Bounds from closed walks for the Falicov–Kimball model on the square lattice at n = 1

Spin-½ electrons move on an infinite two-dimensional lattice. The bond vectors, in the lattice basis, are (1,0), (0,1). Each site has four bonds.

  H = −Σ_bonds t↑ T↑_ij + Σ_sites U d_i,

with T↑_ij = c†_i↑ c_j↑ + h.c., n_i = n_i↑ + n_i↓ and d_i = n_i↑ n_i↓. Here t↑ = 1 and U = 16. There is n = 1 electron per site, with any magnetization, and e is the ground-state energy per site. What do closed walks prove about e and ⟨d⟩?

Bounds are rounded outwards (lower ones down, upper ones up).

The Langer–Mattis bound. The lattice is bipartite, so averaging over particle–hole conjugation makes every ⟨n_iσ⟩ = ½. Then b_iσ = (2n_i,−σ − 1)c_iσ has {b, b†} = 1 and ⟨{c, b†}⟩ = 0, so c and b obey Pauli's principle as two orbitals would. Since d = (c†b + b†c)/4 + n_σ/2, H is quadratic in them apart from U/4 per site, and a level ε of the spin-up hopping matrix gives the block [[ε, 4], [4, 0]] for spin up, which takes all of U. Filling the negative levels gives
  e ≥ 4 − avg √(0.25ε² + 16),
where avg is the mean over that matrix's spectrum. Freezing the down spins on either sublattice, with equal probability, puts the up spins in a staggered potential ±8, so
  e ≤ 4 − avg √(0.25ε² + 16). The two expressions agree, so this is the exact energy.

The band is ε = −2 cos k₁ − 2 cos k₂. Let w count the walks of j steps to each site. Then Σw², averaged over the start, is M_2j = avg ε^2j.
  From the origin, by j:
    1: 1 on (−1,0), (0,−1), (0,1), (1,0). Σw² = 4.
    2: 4 on (0,0); 2 on (−1,−1), (−1,1), (1,−1), (1,1); 1 on (−2,0), (0,−2), (0,2), (2,0). Σw² = 36.
    3: 9 on (−1,0), (0,−1), (0,1), (1,0); 3 on (−2,−1), (−2,1), (−1,−2), (−1,2), (1,−2), (1,2), (2,−1), (2,1); 1 on (−3,0), (0,−3), (0,3), (3,0). Σw² = 400.
    4: 36 on (0,0); 24 on 4 sites; 16 on 4 sites; 6 on 4 sites; 4 on 8 sites; 1 on 4 sites. Σw² = 4900.
    5: 100 on 4 sites; 50 on 8 sites; 25 on 4 sites; 10 on 8 sites; 5 on 8 sites; 1 on 4 sites. Σw² = 63504.
    6: 400 on (0,0); 300 on 4 sites; 225 on 4 sites; 120 on 4 sites; 90 on 8 sites; 36 on 4 sites; 20 on 4 sites; 15 on 8 sites; 6 on 8 sites; 1 on 4 sites. Σw² = 853776.
So M_2 = 4, M_4 = 36, M_6 = 400, M_8 = 4900, M_10 = 63504 and M_12 = 853776.

In x = ε², the square root has negative even derivatives and positive odd ones. So Gauss's quadrature overestimates its mean, and Radau's, with an extra node at x = 0, underestimates it.
  One Gauss node, at M_2: e ≥ 4 − √(0.25 × 4 + 16) ≥ −0.1232.
  One Radau node, at M_4/M_2 = 9 with weight M_2²/M_4 = 4/9: 4 − (5/9) × 4 − (4/9)√(0.25 × 9 + 16) gives e ≤ −0.1208.
More nodes are zeros of the orthogonal polynomials P_(j+1) = εP_j − a_j P_(j−1), with a_j = 4, 5, 3.8, 409/95, 30095/7771, ≈4.1692. Numbers marked ≈ are rounded from exact fractions, which the later steps use. An equation with ≈ has rounded coefficients, and the nodes solve the exact one. Each sum is of weight × square root, and its bound is certified from unrounded values.
  Gauss, to M_6: 5x² − 64x + 76 = 0 at 1.32457 and 11.47543; 0.73643 × 4.04118 + 0.26357 × 4.34383 ≈ 4.12095, so e ≥ −0.1210.
  Radau, to M_8: 19x² − 325x + 1025 = 0 at 4.17084 and 12.93443; 0.39903 × 4.00000 + 0.43056 × 4.12828 + 0.17041 × 4.38561 ≈ 4.12094, so e ≤ −0.1209.
  Gauss, to M_10: 409x³ − 8580x² + 42339x − 24076 = 0 at 0.65216, 6.55429 and 13.77155; 0.58063 × 4.02033 + 0.29846 × 4.19983 + 0.12091 × 4.40941 ≈ 4.12095, so e ≥ −0.1210.
  Radau, to M_12: x³ − 25.147x² + 174.83x − 283.78 ≈ 0 at 2.33397, 8.48728 and 14.32596; 0.31625 × 4.00000 + 0.37786 × 4.07228 + 0.21649 × 4.25697 + 0.08940 × 4.42510 ≈ 4.12095, so e ≤ −0.1209.
Walks of 16, 24 or 32 steps give −0.12095 ≤ e ≤ −0.12094, in <0.1 s.

Anderson's bound instead spreads one cell of H − μN over equivalent terms of an operator h on the sites 01 02 10 11 12 21, numbered from 1, and takes its lowest level over all particle numbers. Sites are named by position, so 10 is the site at (1,0). The best weights, at μ = 8, round to
  h = −(T↑_14 + T↑_45)/2 − (T↑_34 + T↑_46)/2 + 16 d_4 − 8 n_4.
With 0, 1, 2, … electrons the lowest levels are about 0.00, −8.123, −8.123, −8.123, −8.123, −8.123, −8.123, −8.123, −8.123, −8.123, −8.123, −8.123, 0.00. The proved minimum gives e ≥ −8.12311 + 8 = −0.12311.
Below, U varies, and the best bounds' gap is relative to |upper bound|.
U | Langer–Mattis | cluster | upper bound | gap
4 | −0.36566 | −0.41422 | −0.36565 | last digit
8 | −0.22327 | −0.23607 | −0.22326 | last digit
16 | −0.12095 | −0.12311 | −0.12094 | last digit
32 | −0.06197 | −0.06226 | −0.06196 | last digit
64 | −0.03119 | −0.03122 | −0.03118 | last digit
The cluster is better in no row.

Thus, at U = 16, −0.12095 ≤ e ≤ −0.12094. The lower bound comes from walks of 32 steps, by a separate certificate that is not shown. Since e is concave in U with slope ⟨d⟩, the chord to U = 32 gives ⟨d⟩ ≥ (−0.06197 + 0.12094)/16 ≥ 0.003, and that to U = 8 gives ⟨d⟩ ≤ (−0.12094 + 0.22327)/8 ≤ 0.013. Uncertified, the exact formula's slope is 0.007, and a mean-field state with about the energy of the upper bound has 0.007.